Handy–Bessis bounds for the potential 1/r⁸ − 3r + r² (four dimensions, ℓ = 1)

A particle in four dimensions has H = p² + V(r), with V = 1/r⁸ − 3r + r² and ħ = 2m = 1. Its angular momentum is ℓ = 1. Bound the lowest level of this sector, E₀.

Bounds, including derived ones, are rounded outwards (lower ones down, upper ones up). Widths and widening factors come from the printed numbers.

The reduced radial function u obeys −u″ + Uu = Eu, with U = r⁻⁸ + 3.75r⁻² − 3r + r², and vanishes at the origin faster than any power. The lowest state has no node, so μₜ = ∫rᵗu dr are the moments of a positive measure. For a test function h, (H − E)h = R with
  R = −h″ + (r² − 3r + 3.75r⁻² + r⁻⁸ − E)h.
At E = E₀, ∫Ru dr = 0. Taking h = rᵗ for any integer t gives
  μₜ₊₂ − 3μₜ₊₁ − Eμₜ − 0.25(2t + 3)(2t − 5)μₜ₋₂ + μₜ₋₈ = 0
With μ₀ = 1, in terms of E, μ₁, μ₋₁, μ₂, μ₋₂, μ₃, μ₋₃ and μ₋₄,
  μ₋₈ = E + 3μ₁ − μ₂ − 3.75μ₋₂
  μ₋₉ = 3 − μ₁ + Eμ₋₁ − 1.75μ₋₃
  μ₋₇ = Eμ₁ − 3.75μ₋₁ + 3μ₂ − μ₃
  μ₋₁₀ = −1 + 3μ₋₁ + Eμ₋₂ + 2.25μ₋₄

Their Hankel matrix must be positive, also when weighted by r. Where that fails, some h has R > 0, which the integral above forbids at E₀. At E = −0.2,
  h = r⁴ − 9r³ + 24r² − 15r + 3
  h″ = 12r² − 54r + 48
  R = r⁶ − 12r⁵ + 51.2r⁴ − 88.8r³ + 44.55r² + 8.25r + 42.6 − 56.25r⁻¹ + 11.25r⁻² + r⁻⁴ − 9r⁻⁵ + 24r⁻⁶ − 15r⁻⁷ + 3r⁻⁸
R is positive for r > 0, with minimum 0.75 at r ≈ 1.93. As h > 0 too, the local energy E + R/h exceeds E, and E₀ > −0.2 (Barta).
At E = 0.8,
  h = r⁵ − 14r⁴ + 73r³ − 170r² + 172r − 80.5 + 15r⁻¹
  h″ = 20r³ − 168r² + 438r − 340 + 30r⁻³
  R = r⁷ − 17r⁶ + 114.2r⁵ − 377.8r⁴ + 607.35r³ − 345r² − 45.35r − 278.1 + 633r⁻¹ − 301.875r⁻² + 27.25r⁻³ − 14r⁻⁴ + 73r⁻⁵ − 170r⁻⁶ + 172r⁻⁷ − 80.5r⁻⁸ + 15r⁻⁹
R is positive for r > 0, with minimum 0.53 at r ≈ 3.01. Here h changes sign at r ≈ 0.682 and 3.71. Kept only where h < 0, so that hR < 0, the test function is a trial state of energy below E, so E₀ < 0.8.
The table has the best bounds found as more moments are used, each with an exactly checked h. Diagonalization guides the search for E. The interval's width is relative to the first excitation energy in this sector, E₁ − E₀ ≈ 3.00.

moments | matrix size | E₀ | width | seconds
r⁻⁶ to r⁴ | 6 | ≥ −1.7 | — | 0.04
r⁻⁷ to r⁵ | 7 | ≥ −0.7 | — | 0.05
r⁻⁸ to r⁶ | 8 | ≥ −0.02 | — | 0.06
r⁻⁹ to r⁷ | 9 | [−0.02, 0.68] | 0.23 | 0.08
r⁻¹¹ to r⁹ | 11 | [0.35, 0.51] | 0.053 | 0.09
r⁻¹³ to r¹¹ | 13 | [0.4193, 0.437] | 0.0059 | 0.2
r⁻¹⁵ to r¹³ | 15 | [0.4216, 0.4242] | 8.7×10⁻⁴ | 0.2
r⁻¹⁷ to r¹⁵ | 17 | [0.42311, 0.42335] | 8.0×10⁻⁵ | 0.4
r⁻²¹ to r¹⁹ | 21 | [0.4232688, 0.4232725] | 1.2×10⁻⁶ | 0.7

With moments from r⁻¹¹ to r⁹: leaving out the matrix weighted by r widens the interval to [0.31, 0.78], by a factor of 2.9.

Let E* be the lowest level for ℓ = 2. With test functions h,
  R = −h″ + (r² − 3r + 8.75r⁻² + r⁻⁸ − E)h
  μₜ₊₂ − 3μₜ₊₁ − Eμₜ − 0.25(2t + 5)(2t − 7)μₜ₋₂ + μₜ₋₈ = 0
  μ₋₈ = E + 3μ₁ − μ₂ − 8.75μ₋₂
  μ₋₉ = 3 − μ₁ + Eμ₋₁ − 6.75μ₋₃
  μ₋₇ = Eμ₁ − 8.75μ₋₁ + 3μ₂ − μ₃
At E = 0.8,
  h = r⁴ − 10r³ + 30r² − 24r + 8
  h″ = 12r² − 60r + 60
  R = r⁶ − 13r⁵ + 59.2r⁴ − 106r³ + 52.75r² − 32.3r + 196.1 − 210r⁻¹ + 70r⁻² + r⁻⁴ − 10r⁻⁵ + 30r⁻⁶ − 24r⁻⁷ + 8r⁻⁸
R is positive for r > 0, with minimum 0.89 at r ≈ 2.22. Also h > 0, so E* > 0.8.
At E = 2,
  h = r⁵ − 16r⁴ + 96r³ − 265r² + 341r − 209 + 52r⁻¹
  h″ = 20r³ − 192r² + 576r − 530 + 104r⁻³
  R = r⁷ − 19r⁶ + 142r⁵ − 521r⁴ + 932.75r³ − 650r² + 261r − 1526.75 + 2879.75r⁻¹ − 1828.75r⁻² + 352r⁻³ − 16r⁻⁴ + 96r⁻⁵ − 265r⁻⁶ + 341r⁻⁷ − 209r⁻⁸ + 52r⁻⁹
R is positive for r > 0, with minimum 0.21 at r ≈ 3.20. Here h changes sign at r ≈ 1.00 and 4.00, so E* < 2.
Moments from r⁻²¹ to r¹⁹ put E* in [1.5438086, 1.5438171], and E* − E₀ in [1.1205361, 1.1205483].